Exactly solvable pieces for the mixed-spin (1, 3/2) Heisenberg model on a 1/3-depleted triangular lattice, J = (−3/4, 3/4, 1, 1/2)

Spins 1 (A and B sites) and 3/2 (C sites) sit on an infinite triangular lattice with 1/3 of its sites removed. Its 2D cell has four sites (A, B, C1, C2), and C2(−1,−1) is C2 shifted by (−1,−1) cells. Each cell's seven bonds form four symmetry classes:
class 1, J₁ = −3/4: A–C1, A–C2 (making three-site paths)
class 2, J₂ = 3/4: C1–C2(−1,−1) (making dimers)
class 3, J₃ = 1: A–B, A–B(1,0) (making chains)
class 4, J₄ = 1/2: B–C1, B–C2(−1,0) (making three-site paths)
H = Σ J Sᵢ·Sⱼ counts each bond once, with ħ = 1. Bound the ground-state energy per site, e.

Decimal bounds are rounded outwards (lower ones down, upper ones up). Gaps and percentages come from the printed numbers.

Let cₖ be the mean of ⟨S·S⟩ over class k. The classes have 1/2, 1/4, 1/2 and 1/2 bonds per site, so e = −(3/8)c₁ + (3/16)c₂ + (1/2)c₃ + (1/4)c₄. An operator inequality on a small piece, averaged over its symmetry copies, constrains c₁, c₂, c₃ and c₄ in any state. Minimizing e under such constraints gives a lower bound. A piece's sites are numbered as listed, and a sum of spins shares its letter with its quantum number.

Single bonds allow −5/2 ≤ c₁, c₄ ≤ 3/2 for spins 1 and 3/2, −15/4 ≤ c₂ ≤ 9/4 for spins 3/2 and 3/2 and −2 ≤ c₃ ≤ 1 for spins 1 and 1, so e ≥ −185/64, with the optimum c = (3/2, −15/4, −2, −5/2).

Stars.
(a) On the two-arm star {A, B, B(1,0)}, K = S₂+S₃ and T = S₁+K give S₁·K = (1/2)T(T+1) − (1/2)K(K+1) − 1, with minimum −3 at (K, T) = (2, 1) (next −2 at (1, 0), then −1 at (1, 1) and (2, 2)). Its two bonds of class 3 give 2c₃ ≥ −3, which the last optimum's −4 violates.
(b) On the two-arm star {C1, B, C2(−1,−1)}, K = S₂+S₃ and T = S₁+K give S₁·K = (1/2)T(T+1) − (1/2)K(K+1) − 15/8, with minimum −21/4 at (K, T) = (5/2, 1) (next −15/4 at (3/2, 0), then −13/4 at (5/2, 2)). Its bonds 1–3 (class 2) and 1–2 (class 4) give c₂ + c₄ ≥ −21/4, which the last optimum's −25/4 violates.
(c) On the three-arm star {B, A, A(−1,0), C1}, K = S₂+S₃+S₄ and T = S₁+K give S₁·K = (1/2)T(T+1) − (1/2)K(K+1) − 1, with minimum −9/2 at (K, T) = (7/2, 5/2) (next −7/2 at (5/2, 3/2), then −5/2 at (3/2, 1/2)). Its bonds 1–2, 1–3 (class 3) and 1–4 (class 4) give 2c₃ + c₄ ≥ −9/2, which the last optimum's −13/2 violates.
By c₁ ≤ 3/2, (a), (b) and (c), e = (3/8)(−c₁) + (3/16)(2c₃) + (3/16)(c₂ + c₄) + (1/16)(2c₃ + c₄) ≥ −9/16 − 9/16 − 63/64 − 9/32 = −153/64, now at c = (3/2, −15/4, −3/2, −3/2).

Simplices gain nothing, as c = (3/2, −15/4, −3/2, −3/2) still satisfies the one inequality kept for these pieces: c₁ + c₃ + c₄ ≥ −7/2, from equal weights on the triangle {A, B, C1}.

Pieces with weighted inner bonds gain nothing, as c = (3/2, −15/4, −3/2, −3/2) still satisfies all 31 inequalities kept for these pieces, which aren't listed here.

Trial states give upper bounds.
Put B down and A, C1 and C2 up, reversing with each step along the second axis. Then 0 of 2, 1 of 1, 2 of 2 and 2 of 2 bonds are antiparallel, so c = (3/2, −9/4, −1, −3/2) and e ≤ −119/64 < −1.8593.
On each antiparallel bond, with i up and j down, now apply exp(−2iθ SˣᵢSʸⱼ), and write s = sin θ, u = cos θ. These gates commute, and a partner of spin S shortens a site's mean spin by u^(2S). Summing 2S over a site's partners gives m = 4 (A), 10 (B) and 5 (C1, C2). With g = uᵐ⁻¹, a gated bond's ⟨S·S⟩ is multiplied by gᵢgⱼ + s(gᵢ + gⱼ), and any other's by u^(2S) for each partner that its ends don't share:
  c₁ = (3/2)u⁵
  c₂ = −(9/4)u⁸ − (9/2)su⁴
  c₃ = −u¹² − su³ − su⁹
  c₄ = −(3/2)u¹³ − (3/2)su⁴ − (3/2)su⁹
At s = 0.14, c ≈ (1.4276, −2.6843, −1.1520, −1.7129) and e ≤ −2.0428.

Each row keeps the pieces above it, except in the last column. Gaps run from the exact fractions above to the −2.0428 of the gated state, relative to its magnitude.
pieces added | inequalities kept for these pieces (the strongest for each left side) | e ≥ | gap | e ≥ from these and single bonds
single bonds | 8 | −2.8907 | 42% | −2.8907
stars | 13 | −2.3907 | 17% | −2.3907
simplices | 1 | −2.3907 | 17% | −2.8907
pieces with weighted inner bonds | 31 | −2.3907 | 17% | −2.3907
The last column also rests on:
  2c₁ + 10c₃ + 5c₄ ≥ −39/2, from weights 5 (1–2, 1–3, 1–4) and 2 (3–4) on the tailed triangle {B, A(−1,0), A, C1}
  for pieces with weighted inner bonds, e = (19/40)(−c₁) + (3/16)c₂ + (1/20)(2c₁ + 10c₃ + 5c₄) ≥ −57/80 − 45/64 − 39/40 = −153/64
Of the inequalities kept in all rows together, 40 aren't printed above, as no bound in the table needs them.

So −2.3907 ≤ e ≤ −2.0428. The gated state leaves slack 0.0724 in c₁ ≤ 3/2, 0.6960 in (a), 0.8528 in (b) and 0.4831 in (c). Multiplied by 3/8, 3/16, 3/16 and 1/16, that is 7.8%, 37.5%, 46.0% and 8.7% of the gap of 0.3479. With e ≤ −2.0428, single bonds and the lettered inequalities force c₁ ≥ 0.572; c₂ ≤ −1.894; −1.500 ≤ c₃ ≤ −0.679; c₄ ≤ −0.108.